Lower bounds from spin-reflection positivity for a C₇H₇ radical with one square in the Pariser–Parr–Pople model

The molecule is C₇H₇, with the SMILES [CH2]C1=C(C=C)C=C1. Its seven carbons, numbered in that order, have one π orbital each, and the seven bonds are 1–2–3–4–5, 6–7, 2–7 and 3–6. The Hamiltonian is H = −t Σ hᵢⱼ + U Σ nᵢ↑nᵢ↓ + Σ Vᵢⱼ(nᵢ − 1)(nⱼ − 1), where hᵢⱼ = Σσ (c†ᵢσ cⱼσ + h.c.) hops along a bond. Here t = 2.4 eV and U = 11.26 eV. The geometry is idealized as flat, with bonds of 1.4 Å, regular rings, radial bonds from the rings and 120° angles in the chains; 2–3–4–5 is trans. The last sum has each pair of atoms once. At r Å apart, Vᵢⱼ is Ohno's form U/√(1 + (Ur/14.4)²) rounded to 0.01 eV, which at the shortest distances gives 7.59 eV at 1.40 Å, 6.11 eV at 1.98 Å and 5.25 eV at 2.425 Å.

E(M) is the lowest energy of this finite lattice model with seven π electrons and Sᶻ = M, that is, with total spin at least M. We certify these energies and the spin gap.

Bounds are rounded outwards (lower ones down, upper ones up), unless marked ≈. Differences and percentages come from the printed numbers, and errors marked < are rounded up.

Atoms 1, 3, 5 and 7 form one sublattice, against three in the other, and we start from half the difference, M = 1/2. Exchange particles and holes for the down spins, with a sign on one sublattice. A state becomes a 35×35 matrix W, indexed by the occupations a of four up electrons and b of four down holes. H acts as L(W) = TW + WT + D∘W, where T is the spinless hopping, ∘ multiplies entries, and D(a, b) = ½Σᵢⱼ Vᵢⱼ(aᵢ − bᵢ)(aⱼ − bⱼ) with Vᵢᵢ = 11.26 eV. Moving one electron from atom 1 to 2 costs D = 11.26 − 7.59 = 3.67 eV. The matrix V has no eigenvalue below 1.77 eV, so the cross term −a·Vb is minus a Gram matrix.

Replacing a Hermitian W by |W| can't raise that term and changes no other, so some lowest state has W₀ ⪰ 0 (Lieb). If W ≻ 0 and L(W) ⪰ eW, then E(1/2) tr(W₀W) = tr(W₀L(W)) ≥ e tr(W₀W). This matrix form of Barta's bound needs only 35×35 factorizations for 1,225 amplitudes. The Hückel levels are ±5.463, ±2.846, ±1.540 and 0 eV. W = 1 has L(W) = 2T, so the lowest four give e ≈ 2×(−9.849) = −19.698 eV. The best determinant found gives −13.03374 eV and a converged Lanczos vector −13.95042 eV. Errors below are measured from the latter, as shares of the correlation energy between the two, 0.91668 eV.

The matrix exp(−βT) is a projected spin-density-wave state, and multiplying its entries by exp(−gD), a Jastrow factor, keeps it positive (β and g are in 1/eV). With tr W² = 1 and δ = 10⁻⁷ added to the diagonal, the largest e and the Rayleigh quotient bracket E(1/2) (a dash is below −100):

β | g = 0 | g = 0.02 | g = 0.05 | g = 0.07 | g = 0.1
0.3 | [−20.4, −12.7] | [−15.5, −12.6] | [−15.1, −12.3] | [−15.3, −12.0] | [−15.6, −11.4]
0.5 | [–, −13.23] | [−44, −13.40] | [−15.8, −13.47] | [−14.53, −13.40] | [−14.88, −13.15]
0.7 | [–, −13.06] | [−75, −13.39] | [−24.0, −13.66] | [−16.0, −13.72] | [−14.82, −13.64]
1.5 | [–, −12.6] | [–, −13.07] | [−42, −13.55] | [−30, −13.74] | [−21.4, −13.84]
3 | [–, −12.5] | [–, −12.99] | [−73, −13.49] | [−62, −13.69] | [−52, −13.81]
10 | [–, −12.5] | [–, −12.99] | [–, −13.48] | [–, −13.68] | [–, −13.81]

The best lower bound here, at β = 0.5 and g = 0.07, errs by 63%, and the best upper bound, at β = 1.5 and g = 0.1, by 12%. The latter state's own lower bound is worse than that of W = 1. Lanczos vectors grown from W = 1 needn't be positive, so δ is tuned for their lower bounds.

steps | least eigenvalue of W | δ | E(1/2) ≥ | error | E(1/2) ≤ | error
4 | −0.03 | 0.1 | −15.26 | 143% | −12.678 | 139%
8 | −0.02 | 0.1 | −14.61 | 72% | −13.854 | 11%
12 | −4×10⁻⁴ | 0.01 | −14.22 | 29% | −13.9480 | 0.26%
16 | 2×10⁻⁴ | 0.001 | −14.016 | 7.2% | −13.95034 | 0.0087%
24 | 3×10⁻⁴ | 10⁻⁴ | −13.9600 | 1.0% | −13.95042 | <0.002%

After 62 Lanczos steps, W's eigenvalues begin 0.938, 0.217, 0.188, 0.131 and 0.087. With δ = 10⁻⁷ it proves −13.95043 ≤ E(1/2) ≤ −13.95042 eV, in 0.04 s. Other sectors go the same way.

M | size of W | free electrons | E(M) ≥ | E(M) ≤ | E(M) − E(M − 1)
1/2 | 35 | −19.698 | −13.9505 | −13.9504 | –
3/2 | 21 | −16.618 | −11.7676 | −11.7675 | [2.1828, 2.1830]
5/2 | 7 | −10.926 | −7.7995 | −7.7994 | [3.9680, 3.9682]
7/2 | 1 | 0.000 | 0.0000 | 0.0000 | [7.7994, 7.7995]

So the ground state is a doublet, and the lowest state of higher spin is 2.1828 to 2.1830 eV above it, against 3.080 eV for free electrons.